Is there a complete gap above band 1 of an oblique lattice with plane group p1?

An atom in the infinite continuum has H = −∇² + V with

V = −sin x + sin y + 0.4 sin(x + y).

The coordinates are the phases bᵢ·r of the cell's reciprocal basis, so ∇² = ∂x² + 0.5∂x∂y + 1.5∂y², with energies in units of ħ²b₁²/2m. Reciprocal vectors G = (h, j) have integer entries, and |G|² = h² + 0.5hj + 1.5j². Bound Δ = min E₂(k) − max E₁(k), over the whole Brillouin zone of the primitive cell. Γ is the point k = 0.

Bounds are rounded outwards (lower ones down, upper ones up), and squared distances are rounded up. Percentages and bounds on Δ come from the printed numbers, unless marked “before rounding” or “by slope”.

Term by term V ≥ −(1×1 + 1×1 + 0.4×1) = −2.4, and subdividing the cell proves V ≥ v = −2.14. Treated as separate oscillators (uncertified), the wells give Δ ≈ 1.3.

well at (in units of π) | per primitive cell | V | curvatures κ | quanta √(2κ) | lowest level
(0.40, 1.40) | 1 | −2.14 | 0.881, 2.21 | 1.33, 2.10 | −0.43

Symmetry and time reversal leave 1/2 of the zone, a polygon with corners (3/23, −12/23), (−3/23, 12/23), (14/23, −10/23), (9/23, 10/23) and (9/23, −13/23), where |k|² ≤ 12/23. Plane waves up to a cutoff give upper bounds. On the rest H(k) ≥ d(G) = (|G| − |k|max)² − 2.14. If every d exceeds 0.6, subtracting Σ V|G⟩⟨G|V/(d − 0.6) over them (Schur) gives a lower matrix, whose levels below 0.6 are lower bounds at every k. Where a coarse search puts the edges, the two matrices give:

G² up to | waves | least d | E₁ at (1/2, −1/2) | E₂ at (1/2, −1/2)
4.5 | 13 | (√6 − 0.722)² − 2.14 ≈ 0.8 | [−1.514, −0.549] | [−0.301, 0.292]
9 | 27 | (√12 − 0.722)² − 2.14 ≈ 5.4 | [−0.5948, −0.5936] | [0.2354, 0.2369]
18 | 51 | (√19.5 − 0.722)² − 2.14 ≈ 11.5 | [−0.594206, −0.594201] | [0.235987, 0.235992]

With 51 waves, the symmetry points and corners show that Δ ≤ 0.236 + 0.595 = 0.831:

k | levels for V = 0 | E₁ | E₂
Γ | 0, 1 (×2) | [−0.700, −0.699] | [0.547, 0.548]
(1/2, 0) | 1/4 (×2) | [−0.673, −0.672] | [0.266, 0.267]
(0, 1/2) | 3/8 (×2) | [−0.619, −0.618] | [0.319, 0.320]
(1/2, −1/2) | 1/2 (×2) | [−0.595, −0.594] | [0.235, 0.236]
(3/23, −12/23) | 9/23 (×2) | [−0.616, −0.615] | [0.311, 0.312]
(14/23, −10/23) | 12/23 (×3) | [−0.601, −0.600] | [0.253, 0.254]

In between, use that H(k) − |k|² is affine in k. Cut the domain into six cells and freeze the lowest state of each centre. Its energy is at least E₁ and convex in k, so the corners prove E₁ ≤ −0.384:

corners | top Ritz value there
(0, 0), (−3/23, 12/23), (9/23, 10/23) | −0.550, −0.516, −0.469
(3/23, −12/23), (0, 0), (6/23, −1/23) | −0.436, −0.663, −0.641
(3/23, −12/23), (14/23, −10/23), (6/23, −1/23) | −0.482, −0.502, −0.578
(3/23, −12/23), (14/23, −10/23), (9/23, −13/23) | −0.549, −0.514, −0.592
(6/23, −1/23), (0, 0), (9/23, 10/23) | −0.659, −0.630, −0.414
(6/23, −1/23), (14/23, −10/23), (9/23, 10/23) | −0.651, −0.398, −0.384

For E₂, cut the domain afresh, and in each cell add to the lower matrix a large multiple of the projector on the centre's lowest state. That has rank one, so the least eigenvalue μ is still at most E₂. For any point c, μ − |k − c|² is concave in k, so its least value at the corners bounds the whole cell. With rounded entries this gives E₂ ≥ −0.136:

corners | μ there | c | squared distance to c | least difference
(0, 0), (−3/23, 12/23), (9/23, 10/23) | 0.546, 0.222, 0.243 | (0.11, 0.48) | 0.385, 0.056, 0.076 | 0.161
(3/23, −12/23), (0, 0), (6/23, −1/23) | 0.179, 0.530, 0.358 | (0.17, −0.39) | 0.031, 0.224, 0.205 | 0.148
(3/23, −12/23), (14/23, −10/23), (6/23, −1/23) | 0.279, 0.169, 0.355 | (0.45, −0.42) | 0.134, 0.025, 0.213 | 0.142
(3/23, −12/23), (14/23, −10/23), (9/23, −13/23) | 0.304, 0.240, 0.248 | (0.43, −0.47) | 0.102, 0.037, 0.017 | 0.202
(6/23, −1/23), (0, 0), (9/23, 10/23) | 0.365, 0.520, 0.239 | (0.35, 0.27) | 0.170, 0.280, 0.046 | 0.193
(6/23, −1/23), (14/23, −10/23), (9/23, 10/23) | 0.341, 0.112, 0.163 | (0.51, −0.02) | 0.066, 0.248, 0.298 | −0.136

Conversely, E₁ ≥ −0.5942058 at (1/2, −1/2) and E₂ ≤ 0.2359912 there too, so Δ ≤ 0.8301970. The slack is the distance to that, as a share of its size. Now bisect the worst cell repeatedly, each half keeping its parent's bound if that is better. Here the corner values and distances aren't rounded. For comparison, the last column uses only that √(E + 2.14) has slope at most 1 in k, with at least as many cells.

cells | max E₁ ≤ | min E₂ ≥ | Δ ≥ | slack | time | Δ ≥, by slope
3 + 3 | −0.138 | −0.308 | −0.170 | 120% | 13 ms | −3.462
6 + 6 | −0.384 | −0.135 | 0.249 | 70% | 35 ms | −2.063
24 + 24 | −0.542 | 0.221 | 0.763 | 8.1% | 0.2 s | −0.327
100 + 100 | −0.59378 | 0.23598 | 0.82976 | 0.053% | 0.9 s | 0.372
400 + 100 | −0.5942016 | 0.2359878 | 0.8301894 | 0.00092% | 1.8 s | 0.648

So 0.8301894 ≤ Δ ≤ 0.8301970, and the gap is complete. Before rounding, the cutoff's uncertainty in the two levels behind the upper bound makes up nearly all of this interval. Discarding the cells whose bounds rule them out puts the maximum within 0.032 of (1/2, −1/2) and the minimum within 0.0066 of (1/2, −1/2), up to symmetry. The oscillator estimate is about 1.6 times the gap.

The same proof at other depths gives:

V scaled by | max E₁ | min E₂ | Δ
0.25 | [0.328, 0.330] | [0.340, 0.344] | [0.010, 0.016]
0.5 | [0.048, 0.049] | [0.375, 0.376] | [0.326, 0.328]
0.75 | [−0.263, −0.261] | [0.348, 0.349] | [0.609, 0.612]
1 | [−0.5942058, −0.5942016] | [0.2359878, 0.2359912] | [0.8301894, 0.8301970]